Low levels of a sum of two powers in two dimensions, bounded by tangent power laws

In the continuum in two dimensions, H = −∇² + V(r) (ħ = 1, mass ½), with V(r) = r^(2/3) − 4/r^(2/3). A level (n,ℓ) has n radial nodes and angular momentum ℓ. Bound (0,0), (0,1), (0,2), (1,1), (0,3), (2,0), (0,4), (1,3) and (3,0), with errors relative to each level's kinetic energy.

Bounds are rounded outwards (lower ones down, upper ones up). Errors and gaps come from the printed numbers.

Here V′ = 8/(3r^(5/3)) + 2/(3r^(1/3)) is positive, and V″ = −2(20 + r^(4/3))/(9r^(8/3)). If V is a convex function of h(r), each tangent c + a h lies below V and bounds every level from below, by min–max. Concavity gives upper bounds. Any contact radius t is valid. The tables round the best t, and give the tangent's a and c, the level in the potential a h, and the bound that results. Errors are measured from the middle of the node count's intervals, in the last table.

For h = −1/r, rV″ + 2V′ = 2(4 + 5r^(4/3))/(9r^(5/3)) is positive, so V is convex in h. Then a = 8t^(1/3)/3 + 2t^(5/3)/3 and c = (5t^(2/3) − 4/t^(2/3))/3. The Coulomb levels give E ≥ c − 0.25a²/N², with N = n + ℓ + 0.5. This is best where t³V′ = 8t^(4/3)/3 + 2t^(8/3)/3 equals 2N².
level | N | t | a | c | level of a h | lower | error
(0,0) | 0.5 | 0.28 | 1.8245 | −2.402 | −3.329 | −5.74 | 39%
(0,1) | 1.5 | 1.2 | 3.737 | 0.701 | −1.552 | −0.86 | 19%
(0,2) | 2.5 | 2.1 | 5.7107 | 1.920 | −1.304 | 0.61 | 15%
(1,1) | 2.5 | 2.1 | 5.7107 | 1.920 | −1.304 | 0.61 | 41%
(0,3) | 3.5 | 3 | 8.006 | 2.826 | −1.308 | 1.51 | 12%
(2,0) | 2.5 | 2.1 | 5.7107 | 1.920 | −1.304 | 0.61 | 63%
(0,4) | 4.5 | 3.9 | 10.64 | 3.591 | −1.398 | 2.19 | 10%
(1,3) | 4.5 | 3.9 | 10.64 | 3.591 | −1.398 | 2.19 | 29%
(3,0) | 3.5 | 3 | 8.006 | 2.826 | −1.308 | 1.51 | 69%

For h = r², rV″ − V′ = −8(8 + r^(4/3))/(9r^(5/3)) is negative, so V is concave in h. Then a = (4/t^(4/3) + 1)/(3t^(4/3)) and c = 2(t^(2/3) − 8/t^(2/3))/3. The oscillator gives E ≤ c + M√a, with M = 4n + 2ℓ + 2. This is best where t³V′ = 8t^(4/3)/3 + 2t^(8/3)/3 equals 0.5M².
level | M | t | a | c | level of a h | upper | error
(0,0) | 2 | 0.72 | 3.7183 | −6.104 | 3.857 | −2.24 | 80%
(0,1) | 4 | 1.68 | 0.5011866 | −2.831780 | 2.831781 | 0.01 | 36%
(0,2) | 6 | 2.6 | 0.19755 | −1.560 | 2.667 | 1.11 | 21%
(1,1) | 8 | 3.4 | 0.1162 | −0.851 | 2.727 | 1.88 | 47%
(0,3) | 8 | 3.4 | 0.1162 | −0.851 | 2.727 | 1.88 | 15%
(2,0) | 10 | 4.3 | 0.07494 | −0.254 | 2.738 | 2.49 | 62%
(0,4) | 10 | 4.3 | 0.07494 | −0.254 | 2.738 | 2.49 | 11%
(1,3) | 12 | 5 | 0.05723 | 0.125 | 2.871 | 3.00 | 27%
(3,0) | 14 | 5.7 | 0.04560 | 0.456 | 2.990 | 3.45 | 57%

For h = r, V″ = −2(20 + r^(4/3))/(9r^(8/3)) is negative, so V is concave in h. Then a = 8/(3t^(5/3)) + 2/(3t^(1/3)) and c = (t^(2/3) − 20/t^(2/3))/3. By scaling, E ≤ c + ε a^(2/3), where ε is a node-count bound for −∇² + r.
level | ε | t | a | c | level of a h | upper | error
(0,0) | 1.7373 | 0.61 | 6.864 | −9.029 | 6.275 | −2.75 | 63%
(0,1) | 2.8721 | 1.56 | 1.846 | −4.508 | 4.322 | −0.18 | 24%
(0,2) | 3.8176 | 2.5 | 1.070 | −3.005 | 3.994 | 0.99 | 13%
(1,1) | 4.4931 | 3.2 | 0.8362 | −2.346 | 3.988 | 1.65 | 31%
(0,3) | 4.6582 | 3.3 | 0.8124 | −2.269 | 4.056 | 1.79 | 8.1%
(2,0) | 5.1698 | 3.9 | 0.6995 | −1.865 | 4.074 | 2.21 | 44%
(0,4) | 5.4291 | 4.1 | 0.67043 | −1.7486 | 4.1588 | 2.411 | 5.6%
(1,3) | 5.9858 | 4.7 | 0.6002 | −1.441 | 4.259 | 2.82 | 15%
(3,0) | 6.4741 | 5.3 | 0.5479 | −1.180 | 4.335 | 3.16 | 38%

A validated node count gives the true levels. They are shown with the gap between the best bounds above, the uncertified kinetic energy and mean radius, and the local power 1 + rV″/V′ there:
level | E between | envelope gap | ⟨T⟩ | ⟨r⟩ | power
(0,0) | −4.593 and −4.592 | 102% | 2.93 | 0.543 | −0.53
(0,1) | −0.557 and −0.556 | 43% | 1.57 | 1.52 | −0.26
(0,2) | 0.815 and 0.816 | 27% | 1.39 | 2.46 | −0.06
(1,1) | 1.200 and 1.201 | 72% | 1.45 | 3.04 | 0.03
(0,3) | 1.678 and 1.679 | 20% | 1.37 | 3.32 | 0.07
(2,0) | 1.553 and 1.554 | 107% | 1.50 | 3.56 | 0.10
(0,4) | 2.3329 and 2.3330 | 16% | 1.39 | 4.14 | 0.17
(1,3) | 2.607 and 2.608 | 43% | 1.45 | 4.70 | 0.22
(3,0) | 2.572 and 2.573 | 106% | 1.55 | 4.95 | 0.24

Of the eight steps between these levels in order of energy, the envelopes prove (0,0) < (0,1), (0,1) < (0,2) and (0,3) < (0,4).